Rydberg blockade on a 14-site fragment of the simple cubic lattice, at detuning Δ = 4

Among 14 atoms, the blockaded pairs are 1–2, 1–3, 1–7, 2–4, 2–8, 3–4, 3–9, 4–10, 5–6, 5–7, 5–11, 6–8, 6–12, 7–8, 7–9, 7–13, 8–10, 8–14, 9–10, 11–12, 11–13, 12–14, 13–14. No such pair may be doubly excited. In units of half the Rabi frequency, H = −Σ σˣᵢ − Δk on the allowed configurations, where k counts excited atoms and Δ = 4. Bound the lowest energy E₀.

Bounds, including those on Hψ/ψ, ⟨k⟩ and the cliques' levels, are rounded outwards (lower ones down, upper ones up). Widths come from the printed bounds.

Keeping the blockade only inside the cliques {1,7}, {2,4}, {3,9}, {5,11}, {6,12}, {8,10}, {13,14} enlarges the space, which can only lower the energy. Each clique is then a superatom whose drive grows as √size, with lowest level −(4 + √(16 + 4×2))/2 > −4.45, so E₀ ≥ −7×4.45 = −31.15.

Off-diagonal elements are ≤ 0, so E₀ ≥ min Hψ/ψ for any ψ > 0 (Barta). The N(k) configurations with k excitations leave at most F(k) atoms free to be excited. Take ψ = 2.2ᵏ. Then Hψ/ψ (last column) is lowest for an excited set that leaves the most free:
k | N | such a set | its free atoms | F | −k/2.2 − 4k − 2.2F ≥
0 | 1 | {} | {1…14} | 14 | −30.8
1 | 14 | {1} | {4,5,6,8…14} | 10 | −26.46
2 | 68 | {1,4} | {5,6,8,9,11,12,13,14} | 8 | −26.51
3 | 144 | {1,4,9} | {5,6,8,11,12,13,14} | 7 | −28.77
4 | 140 | {1,4,5,9} | {8,12,13,14} | 4 | −26.62
5 | 66 | {1,4,5,8,9} | {12,13} | 2 | −26.68
6 | 16 | {1,4,5,8,9,12} | {13} | 1 | −28.93
7 | 2 | {1,4,5,8,9,12,13} | {} | 0 | −31.19
So this ψ gives E₀ ≥ −31.19. From above, ψ = 5.2ᵏ weights the rows by N×27.04ᵏ, mostly k = 5 (3.4%), k = 6 (22.0%) and k = 7 (74.4%). The unrounded weights give ⟨k⟩ ≥ 6.704, so E₀ ≤ −(4 + 2/5.2)⟨k⟩ ≤ −29.39.

Now let ψ be any function of k. Barta gives E₀ ≥ −29.68 if every ratio r(k) = ψ(k+1)/ψ(k) has F(k)r(k) ≤ 29.68 − 4k − k/r(k−1). Rounding each down:
  r(0) = 29.68/14 → 2.12
  r(1) = (29.68 − 4 − 1/2.12)/10 → 2.52
  r(2) = (29.68 − 8 − 2/2.52)/8 → 2.61
  r(3) = (29.68 − 12 − 3/2.61)/7 → 2.361
  r(4) = (29.68 − 16 − 4/2.361)/4 → 2.996
  r(5) = (29.68 − 20 − 5/2.996)/2 → 4.005
  r(6) = (29.68 − 24 − 6/4.005)/1 → 4.181
and finally 29.68 − 28 − 7/4.181 ≈ 0.0058 ≥ 0. This is a tridiagonal eigenproblem with squared off-diagonals (k+1)F(k) = 14, 20, 24, 28, 20, 12, 7. Rayleigh's upper bound replaces F(k) by its mean (k+1)N(k+1)/N(k), giving 14, 2²×68/14 ≈ 19.4, 3²×144/68 ≈ 19.1, 4²×140/144 ≈ 15.6, 5²×66/140 ≈ 11.8, 6²×16/66 ≈ 8.73, 7²×2/16 ≈ 6.13.

Barta's and Rayleigh's bounds, each optimized separately, with parameters counted after symmetry and widths relative to the 1.6525 that driving provably gains below −28:
  ψ(k), from the two tridiagonal eigenvalues (7 parameters): [−29.6759, −29.4017], 17%
  a factor per excited atom (3 parameters): [−31.1465, −29.4828], 101%
  × a function of k (9 parameters): [−29.6759, −29.4866], 11%
  × a factor per free atom (12 parameters): [−29.6571, −29.6446], 0.76%
  × second-neighbour pair factors (17 parameters): [−29.6545, −29.6451], 0.57%
  eigenvector (all 451 configurations): [−29.6526, −29.6525]

Eigenvectors also give E₀ ≥ −28.0002 at Δ = 3.75 and −31.3149 at 4.25. By concavity in Δ, the ground state's ⟨k⟩ lies between 4(29.6525 − 28.0002) = 6.6092 and 4(31.3149 − 29.6525) = 6.6496. So a measurement finds one of the 2 maximum independent sets with probability ≥ ⟨k⟩ − 6 ≥ 0.6092 (numerically 0.68).